Combining N-representability conditions on a budget: 6 electrons in 6 orbitals of silylacetylene with its C2–C1–H4 angle at 95°

Silylacetylene (C₂H₄Si, SMILES C#C[SiH3], with its heavy atoms numbered from the left), with its C2–C1–H4 angle set to 95°. Its heavy atoms lie in the xy plane. Bond lengths in Å: C1–C2 1.20. We keep 6 electrons in 6 localized RHF/6-31G* orbitals, and freeze the other 24. Filled in the mean field: 1 = σ(C1–C2), 2 = σ′(C1–C2), 3 = πz(C1–C2). Empty: 4 = π*(C1–C2), 5 = πz*(C1–C2), 6 = σ*(C1–C2).

H = Σ h_pq E_pq + ½ Σ (pq|rs)(E_pq E_rs − δ_qr E_ps), where E_pq = a_p†a_q + b_p†b_q, and a and b annihilate up and down electrons. Our bounds are for this finite model, defined by these rounded integrals, with h_pq = h_qp, (pq|rs) = (qp|rs) = (rs|pq) and all others zero. Repulsion integrals under 10 were replaced by their mean field. All energies are in millihartree.
h11 = −3649, h22 = −2642, h33 = −2658, h44 = −2395, h55 = −2422, h66 = −2078, h12 = −140, h14 = −22, h16 = −68, h24 = 1, h26 = 108, h35 = −116, h46 = 120
(11|11) = 759, (11|22) = 471, (11|33) = 535, (11|44) = 531, (11|55) = 533, (11|66) = 697, (22|22) = 537, (22|33) = 394, (22|44) = 434, (22|55) = 465, (22|66) = 485, (33|33) = 479, (33|44) = 454, (33|55) = 475, (33|66) = 519, (44|44) = 535, (44|55) = 468, (44|66) = 539, (55|55) = 525, (55|66) = 545, (66|66) = 691
(12|12) = 47, (13|13) = 80, (14|14) = 33, (15|15) = 31, (16|16) = 129, (23|23) = 20, (24|24) = 94, (25|25) = 46, (26|26) = 32, (34|34) = 15, (35|35) = 126, (36|36) = 31, (45|45) = 19, (46|46) = 44, (56|56) = 46
(11|12) = 64, (11|14) = 19, (11|24) = −11, (11|26) = −47, (11|46) = 10, (22|14) = −20, (22|16) = 53, (22|24) = 75, (22|26) = 11, (22|35) = 81, (22|46) = 27, (33|12) = 38, (33|16) = −19, (33|24) = −27, (33|26) = −32, (33|35) = −27, (33|46) = 10, (44|12) = 39, (44|16) = −34, (44|24) = −38, (44|26) = −30, (44|35) = −37, (44|46) = 11, (55|12) = 17, (55|16) = 23, (55|24) = 13, (55|26) = −19, (55|35) = 28, (55|46) = 16, (66|12) = 48, (66|14) = 17, (66|26) = −35
(12|16) = −29, (12|24) = −44, (12|35) = −32, (12|46) = 25, (13|25) = −33, (13|56) = 54, (14|26) = 11, (14|46) = −17, (15|23) = −16, (15|25) = −15, (15|36) = 29, (16|24) = 62, (16|26) = 19, (16|35) = 95, (16|46) = 17, (23|25) = 18, (23|36) = −12, (23|45) = 12, (24|26) = 19, (24|35) = 71, (25|34) = 10, (25|56) = −24, (26|35) = 21, (35|46) = 15

What is the best lower bound on the energy E of the lowest singlet that we can find, if the conditions that we add to P, Q and G may cost 1500 in all? The variational 2-RDM (two-electron reduced density matrix) lower bound, or bootstrap, is a semidefinite program. Its unknowns are the one- and two-body moments (expectation values), and it minimizes ⟨H⟩ under conditions that the true state meets. The moments that it finds, the minimizer, need not be those of any state. They can be taken real, and averaged over spin rotations and the changes of orbitals' signs that leave H unchanged. We start with the sum rules ⟨N⟩ = 6, ⟨E_pq N⟩ = 6⟨E_pq⟩ and ⟨S²⟩ = 0, and with ⟨O†O⟩ ≥ 0 for every O that removes two electrons (the P condition), adds two (Q) or moves one (G).

For orbital 1, say, α1 = a1†a1, β1 = b1†b1, α1′ = 1 − α1, n1 = E11, m1 = 2 − n1, S1 is its spin, and s1 and d1 project on single and double occupation. A configuration lists the number of electrons in each orbital. The upper bound comes from a truncated configuration-interaction (CI) trial state, here multireference CISD (up to two electrons moved from 222000 or 220020), at −10881.444. Its main configurations, with their weights rounded down, are 222000 94.4%, 220020 1.5%, 211110 1.3%, 202200 0.66%, 212100 0.64%, 121011 0.42%. We build several such states with the help of full CI, which is affordable here, and pick one with a small error. Full CI also guides the search, by showing how much is left to gain. Numbers are computed in floating point unless they are called proved. Proved bounds are rounded outwards. Unproved energies and gains can be off by 1 in their last digit, as we round them so that they add up. Working uses the printed numbers, an expectation value given without working uses the unrounded moments, and a 0 may be a small number rounded.

P, Q and G give −10888.137, which leaves a gap of 6.693. We show a few of the moments, rounded, in units of 10⁻⁴. We mostly pick ones that differ a lot from the trial state's, or that a test below depends on.
moment | meaning | trial state | minimizer
d6 | σ*(C1–C2) doubly occupied | 16 | 31
n4 | electrons in π*(C1–C2) | 375 | 515
m1n4 | holes in σ(C1–C2) times electrons in π*(C1–C2) | 31 | 124
m1n6 | holes in σ(C1–C2) times electrons in σ*(C1–C2) | 118 | 176
m2n4 | holes in σ′(C1–C2) times electrons in π*(C1–C2) | 503 | 807
S1·S5 | spin correlation of σ(C1–C2) and πz*(C1–C2) | 11 | 19
E42² | a pair from σ′(C1–C2) to π*(C1–C2) | −1640 | −2184
Against the trial state, the minimizer changes the terms of H that move no electrons by +12.05. Among the others, it saves most on moving a pair from σ′(C1–C2) to π*(C1–C2) (−5.11), then two electrons from σ(C1–C2) and πz(C1–C2) to πz*(C1–C2) and σ*(C1–C2) (−3.46), then an electron from πz(C1–C2) to πz*(C1–C2) (−3.10).
With K = n4 + n5 + n6 electrons excited, ⟨K(K − 1)⟩/⟨K⟩ would be 1 for double excitations alone. It is 0.98 in the trial state and 1.49 in the minimizer, whose excitations come in larger bunches.

Erdahl's T1 condition is ⟨O†O + OO†⟩ ≥ 0 for any sum O of products of three annihilators. The three-body terms cancel. T2 is like T1, but for products of a creator followed by two annihilators. The negative eigenvalues of the whole T1 matrix, over spin orbitals, add up to −1245 in those units, with most weight on products of the orbitals 245 (10%), 235 (7%), 335 (7%) and 244 (6%). Those of T2 add up to −5973, led by 3†24 (5%), 5†24 (4%), 4†35 (4%) and 3†25 (4%).

To find the numbered tests, we scan thousands of simple inequalities at the minimizer, and pick a few that it breaks, favouring short ones with a large estimated gain.

(1) The spin of σ*(C1–C2) can't pair fully with σ(C1–C2) and πz*(C1–C2) at once. They have spin j ≤ 1, and its product with a spin ½ is at least −(j + 1)/2. So S6·(S1 + S5) ≥ −s6.
⟨s6 + S1·S6 + S5·S6⟩ = 57 + (−30) + (−39) = −12, which is impossible. The trial state gives 10.9.

(2) X = β4 + α6 − α1′ takes integer values, so X(X − 1) ≥ 0.
⟨½X(X − 1)⟩ = ⟨α1′ − α1′β4 − α1′α6 + β4α6⟩ = 61 − 36 − 54 + 18 = −11, which is impossible. The trial state gives 8.5.

(3) X = α2′ + α6 + β6 − α1′ − β1′ takes integer values, so X(X − 1) ≥ 0.
⟨½X(X − 1)⟩ = ⟨α1′ + β1′ + α1′β1′ − α1′α2′ − β1′α2′ − α1′α6 − β1′α6 − α1′β6 − β1′β6 + α2′α6 + α2′β6 + α6β6⟩ = 61 + 61 + 32 − 23 − 32 − 54 − 34 − 34 − 54 + 15 + 18 + 31 = −13, which is impossible. The trial state gives 19.8.

(4) The spin of πz*(C1–C2) can couple to σ(C1–C2) only while that holds one electron, and S1·S5 is −¾ in a singlet and ¼ in a triplet. So S1·S5 ≤ ¼ s1.
⟨¼ s1 − S1·S5⟩ = ¼(57) − 19 = −4.75, which is impossible. The trial state gives 5.7. Mixing in 4.75/10.45 ≈ 45% of the trial state would repair it, so alone it can close at most that much of the gap.

Braces limit O to some orbitals. Three sets in braces give the orbitals for each of O's three factors. Doublet or quartet limits O to that spin. We can ask that a few orbitals have a positive reduced density matrix, with only the electron numbers and spins that the other orbitals can complete. Its higher moments are new unknowns, shared with any other condition on those orbitals.
A condition's cost is its number of Lagrange multipliers: one for an equation or inequality, and r(r + 1)/2 for each spin block with r rows, which makes 2034 for P, Q and G. Its least eigenvalue is that of its matrix at the current minimizer, in the moments' units, with a row for each distinct product of operators. Its gain is the rise in the bound when we add it and solve again. A density matrix has a row for each allowed state. Higher moments are chosen to make the least eigenvalue as large as possible, even where kept conditions share them.
These are the candidates, each tried on its own. Some come from the tests. The others are of types drawn at random, with any orbitals picked from many choices for a large estimated gain, at this minimizer or at the one with another candidate added.
condition | cost | least eigenvalue | gain
(a) (4) alone | 1 | – | 0.035
(b) (3) for every choice of orbitals | 60 | – | 0.038
(c) T2 on {2,3,4}†{2,3}{2,3,5} | 345 | −45 | 0.483
(d) T2 on {1,2,6} | 423 | −15 | 0.215
(e) quartet T2 on {1,2,3,5,6}†{2,4,5}{3,4,5} | 465 | −51 | 0.865
(f) quartet T2 on {1,2,4,5}†{1,2,3}{2,3,4,5} | 666 | −64 | 1.223
(g) density matrix of {1,2,4,6} | 860 | −0.98 | 1.537
(h) T1 on {1,2,3,4,5} | 875 | −75 | 1.455

Do the gains add? We try some pairs.
conditions | cost | sum of their gains | gain together
(a) and (b) | 61 | 0.073 | 0.069
(a) and (c) | 346 | 0.518 | 0.516
(a) and (h) | 876 | 1.490 | 1.485
(b) and (c) | 405 | 0.521 | 0.516
(b) and (f) | 726 | 1.261 | 1.223
(b) and (g) | 920 | 1.575 | 1.537
(b) and (h) | 935 | 1.493 | 1.455
(c) and (d) | 768 | 0.698 | 0.674
(d) and (e) | 888 | 1.080 | 0.966
(d) and (f) | 1089 | 1.438 | 1.252
(e) and (f) | 1131 | 2.088 | 1.496
(e) and (g) | 1325 | 2.402 | 2.426
Of these pairs, (e) and (f) overlap most, by 0.592. (e) and (g) help each other most, by 0.024.

These are all the combinations that fit the budget and leave no room for another candidate.
conditions | cost | sum of their gains | gain together
(a), (b), (c), (d) and (e) | 1294 | 1.636 | 0.978
(a), (b), (c), (d) and (f) | 1495 | 1.994 | 1.265
(a), (b), (c) and (g) | 1266 | 2.093 | 2.217
(a), (b), (c) and (h) | 1281 | 2.011 | 1.485
(a), (b), (d) and (g) | 1344 | 1.825 | 1.566
(a), (b), (d) and (h) | 1359 | 1.743 | 1.559
(a), (b), (e) and (f) | 1192 | 2.161 | 1.508
(a), (b), (e) and (g) | 1386 | 2.475 | 2.439
(a), (b), (e) and (h) | 1401 | 2.393 | 1.532
(a), (c), (e) and (f) | 1477 | 2.606 | 1.508
We keep (a), (b), (e) and (g). Adding up the separate gains would have chosen (a), (c), (e) and (f), and lost 0.931.

The gap is now 4.254. What is still wrong with the minimizer?
moment | meaning | trial state | minimizer
m2 | holes in σ′(C1–C2) | 408 | 504
n4 | electrons in π*(C1–C2) | 375 | 478
m3n4 | holes in πz(C1–C2) times electrons in π*(C1–C2) | 173 | 244
m3n5 | holes in πz(C1–C2) times electrons in πz*(C1–C2) | 832 | 877
E42E53 | electrons from σ′(C1–C2) to π*(C1–C2) and from πz(C1–C2) to πz*(C1–C2) | −2145 | −2349
Against the trial state, the minimizer changes the terms of H that move no electrons by +9.60. Among the others, it saves most on moving two electrons from σ′(C1–C2) and πz(C1–C2) to π*(C1–C2) and πz*(C1–C2) (−2.80), then a pair from σ′(C1–C2) to π*(C1–C2) (−2.63), then two electrons from σ(C1–C2) and πz(C1–C2) to πz*(C1–C2) and σ*(C1–C2) (−2.40).

The negative eigenvalues of T1 add up to −300, led by 245 (13%), 136 (9%), 235 (8%) and 345 (6%). Those of T2 add up to −1336, led by 3†25 (4%), 5†35 (4%), 2†25 (4%) and 3†15 (3%).

(5) This tests the amplitude for moving two electrons from πz(C1–C2) and πz*(C1–C2) to σ(C1–C2) and σ*(C1–C2) with the T1 operators u = a1a4a6 and v = a3a4a5, writing (u,v) for ⟨u†v + vu†⟩.
(u,u) = ⟨α1α4α6 + α1′α4′α6′⟩ = ⟨α1′ − α1′α4 − α1′α6 + α4α6⟩ = 59 − 11 − 48 + 5 = 5
(v,v) = ⟨α3α4α5 + α3′α4′α5′⟩ = ⟨α3′ − α3′α4 − α3′α5 + α4α5⟩ = 284 − 50 − 265 + 36 = 5
(u,v) = ⟨a1†a6†a5a3⟩ = −8
For O = u + v, (O,O) = 5 + 5 + 2(−8) = −6, which is impossible. The trial state gives 1.3.

T2′ extends T2 by letting each of its two squares add its own single annihilators, on any of the same orbitals, to O.
Leaving out each addition in turn would lose 0.013, 0.000, 0.873 and 1.549. So (3) for every choice of orbitals could now be dropped. For comparison, P, Q and G would leave 3.219 with all of T1 at a cost of 2695, or 1.710 with all of T2′ at a cost of 30201.

For the conditions that we kept, the Lagrange multipliers write H as a constant plus terms with nonnegative expectation values (a sum-of-squares certificate, too long to print). Rounding them and the trial state, checking in exact arithmetic and rounding the result outwards proves −10885.699 ≤ E ≤ −10881.444.
Evaluating the certificate in the trial state shows where the remaining gap is, rounded so as to add up: 0.153 in P, 0.476 in Q, 2.879 in G, 0.063 in (4), 0.469 in quartet T2 on {1,2,3,5,6}†{2,4,5}{3,4,5} and 0.214 in the density matrix of {1,2,4,6}. The other condition has under 0.001. Full CI gives −10882.896, so 1.452 of the gap is the trial state's own error.